Order of two Bloch levels at Γ in a simple cubic lattice with space group Pa3̄

A particle in the infinite continuum has H = −∇² + V, with

V = 0.8 C₁ − 0.5 C₂
C₁ = cos x cos y cos z
C₂ = sin 2x cos y sin z + cyclic

Lengths are in units of a/2π and energies of (2πħ/a)²/2m, for a cube of side a. Reciprocal vectors G = (h, j, l) have integer entries, and |G|² = h² + j² + l².

At Bloch vector k = (0, 0, 0), sector A is even under (x, y, z) → (x, −y + π, z + π) and (x + π, y, −z + π), and odd under (−x + π, y + π, z). Sector B is even under (x, −y + π, z + π) and (−x, −y, −z), and odd under (−x + π, y + π, z). Bound their lowest levels, E_A and E_B, and Δ = E_B − E_A. “+ cyclic” adds the two images, under x → y → z → x, of all the terms before it in its sum.

Bounds are rounded outwards (lower ones down, upper ones up), and each term in a sum's upper bound is rounded up. Percentages and bounds on Δ come from the printed numbers.

Term by term V ≥ −(0.8×1 + 0.5×3) = −2.3, and subdividing the cell proves V ≥ v = −1.11.

Sector A has symmetrized waves of kinetic energy 1, 2, 3, …, of which seven are needed.

function | kinetic energy t | mean square
f₁ = sin y | 1 | 1/2
f₂ = sin x cos y cos z | 3 | 1/8
f₃ = cos x sin 2z | 5 | 1/4
f₄ = cos x sin 2y cos z | 6 | 1/8
f₅ = sin 2x sin 2y sin z | 9 | 1/8
f₆ = cos x cos 2y sin 2z | 9 | 1/8
f₇ = sin x cos 3y cos z | 11 | 1/8

C₁f₁ = (1/2) f₄
C₂f₁ = (1/2) f₂ + (1/2) f₃ + (1/2) f₅ − (1/2) f₆ − (1/2) f₇
Vf₁ = −0.25 f₂ − 0.25 f₃ + 0.4 f₄ − 0.25 f₅ + 0.25 f₆ + 0.25 f₇

So f₁ has energy θ = 1, and squared couplings (after normalization) w₂ = 0.25²/4 = 0.015625, w₃ = 0.25²/2 = 0.03125, w₄ = 0.4²/4 = 0.04, w₅ = 0.25²/4 = 0.015625, w₆ = 0.25²/4 = 0.015625 and w₇ = 0.25²/4 = 0.015625. W = V − v is nonnegative with mean 1.11 in f₁, so Cauchy–Schwarz gives W ≥ |Wf₁⟩⟨Wf₁|/⟨f₁, Wf₁⟩ (Aronszajn). This rank-one term lifts the lowest level of −∇² + v from −0.11 to at least E, for any E between that and the next level, 0.89, at which Σ w/(t + v − E) ≤ 1.11²/(E + 0.11) − 1.11. At E = 0.88 the left side is 0.015625/1.01 + 0.03125/3.01 + 0.04/4.01 + 0.03125/7.01 + 0.015625/9.01 ≤ 0.016 + 0.011 + 0.010 + 0.005 + 0.002 = 0.044 and the right is at least 0.134, so E_A ≥ 0.88. V averages 0 in f₄, so f₁ + u f₄ has energy (1 + 0.2 u + 1.5 u²)/(1 + 0.25 u²), and u = −0.08 gives E_A ≤ 1.00.

Sector B starts at t = 1, 2, 2, …, of which eight are needed.

function | t | mean square
g₁ = cos x | 1 | 1/2
g₂ = cos y cos z | 2 | 1/4
g₃ = sin x cos y sin z | 3 | 1/8
g₄ = sin y sin 2z | 5 | 1/4
g₅ = cos 2x cos y cos z | 6 | 1/8
g₆ = sin 2x sin 2y cos z | 9 | 1/8
g₇ = cos 2x sin y sin 2z | 9 | 1/8
g₈ = sin 3x cos y sin z | 11 | 1/8

C₁g₁ = (1/2) g₂ + (1/2) g₅
C₂g₁ = (1/2) g₃ + (1/2) g₄ + (1/2) g₆ + (1/2) g₇ + (1/2) g₈
Vg₁ = 0.4 g₂ − 0.25 g₃ − 0.25 g₄ + 0.4 g₅ − 0.25 g₆ − 0.25 g₇ − 0.25 g₈

Here θ = 1, and w₂ = 0.4²/2 = 0.08, w₃ = 0.25²/4 = 0.015625, w₄ = 0.25²/2 = 0.03125, w₅ = 0.4²/4 = 0.04, w₆ = 0.25²/4 = 0.015625, w₇ = 0.25²/4 = 0.015625 and w₈ = 0.25²/4 = 0.015625. Now W has mean 1.11, and E = 0.68 lies between −0.11 and 0.89. The sum is 0.08/0.21 + 0.015625/1.21 + 0.03125/3.21 + 0.04/4.21 + 0.03125/7.21 + 0.015625/9.21 ≤ 0.381 + 0.013 + 0.010 + 0.010 + 0.005 + 0.002 = 0.421, against 1.11²/0.79 − 1.11 ≥ 0.449, so E_B ≥ 0.68. V averages 0 in g₂, so g₁ + u g₂ has energy (1 + 0.4 u + u²)/(1 + 0.5 u²), and u = −0.37 gives E_B ≤ 0.93.

So far −0.32 ≤ Δ ≤ 0.05, which leaves the order open. Now let P project on a sector's n functions of least kinetic energy, listed above or not. Ritz's upper bound ignores the rest. Schur's lower bound keeps the couplings to them, but lowers V to −1.11 among them. Aronszajn's lowers W = V + 1.11 ≥ 0 to WP(PWP)⁻¹PW, and also bounds the second level, which Temple's inequality needs.

sector | n | Ritz (upper) | Schur | Aronszajn | Temple | (upper − best lower)/splitting | time
A | 1 | 1.00 | 0.88 | 0.88 | no bound | 160% | 5 ms
A | 3 | 0.993 | 0.964 | 0.965 | 0.864 | 37% | 5 ms
A | 7 | 0.984 | 0.967 | 0.967 | 0.892 | 23% | 6 ms
A | 16 | 0.9718 | 0.9698 | 0.9698 | 0.9546 | 2.7% | 8 ms
A | 38 | 0.970058 | 0.970046 | 0.970047 | 0.969863 | 0.015% | 11 ms
A | 86 | 0.97004750 | 0.97004746 | 0.97004746 | 0.97004662 | 5.3×10⁻⁵% | 24 ms
B | 1 | 1.00 | 0.64 | 0.68 | no bound | 427% | 3 ms
B | 3 | 0.925 | 0.882 | 0.884 | 0.779 | 55% | 3 ms
B | 7 | 0.909 | 0.892 | 0.892 | 0.815 | 23% | 5 ms
B | 19 | 0.8969 | 0.8948 | 0.8949 | 0.8786 | 2.7% | 6 ms
B | 43 | 0.8950973 | 0.8950892 | 0.8950892 | 0.8949396 | 0.011% | 12 ms
B | 100 | 0.89508964 | 0.89508961 | 0.89508961 | 0.89508907 | 4.0×10⁻⁵% | 31 ms

Hence −0.07495789 ≤ Δ ≤ −0.07495782, and B is lower. Among all the levels at this k (uncertified), E_A is shared by bands 5 to 7 and E_B is shared by bands 2 to 4.

First-order perturbation theory gives Δ = 0, missing the splitting. Second order gives 1 − 0.015625/2 − 0.03125/4 − 0.04/5 − 0.03125/8 − 0.015625/10 ≈ 0.970906 for A, which is provably too high, by about 1.1% of |Δ|. For B it gives 1 − 0.08/1 − 0.015625/2 − 0.03125/4 − 0.04/5 − 0.03125/8 − 0.015625/10 ≈ 0.890906, which is provably too low, by about 5.6% of |Δ|.

Against E_B ≈ 0.89509, at n = 7 the Ritz value, 0.90889, is 0.01380 too high and the Schur bound, 0.89226, is 0.00283 too low. The omitted part of the state has mean kinetic energy 7.1 and mean potential −0.1 (uncertified), where the bound assumes −1.11. Giving every omitted function the least of their kinetic energies, 6, makes the Schur bound 0.88615, which multiplies its error by 3.2. Using the floor −2.3 instead makes the Schur bound 0.88683, which multiplies its error by 2.9.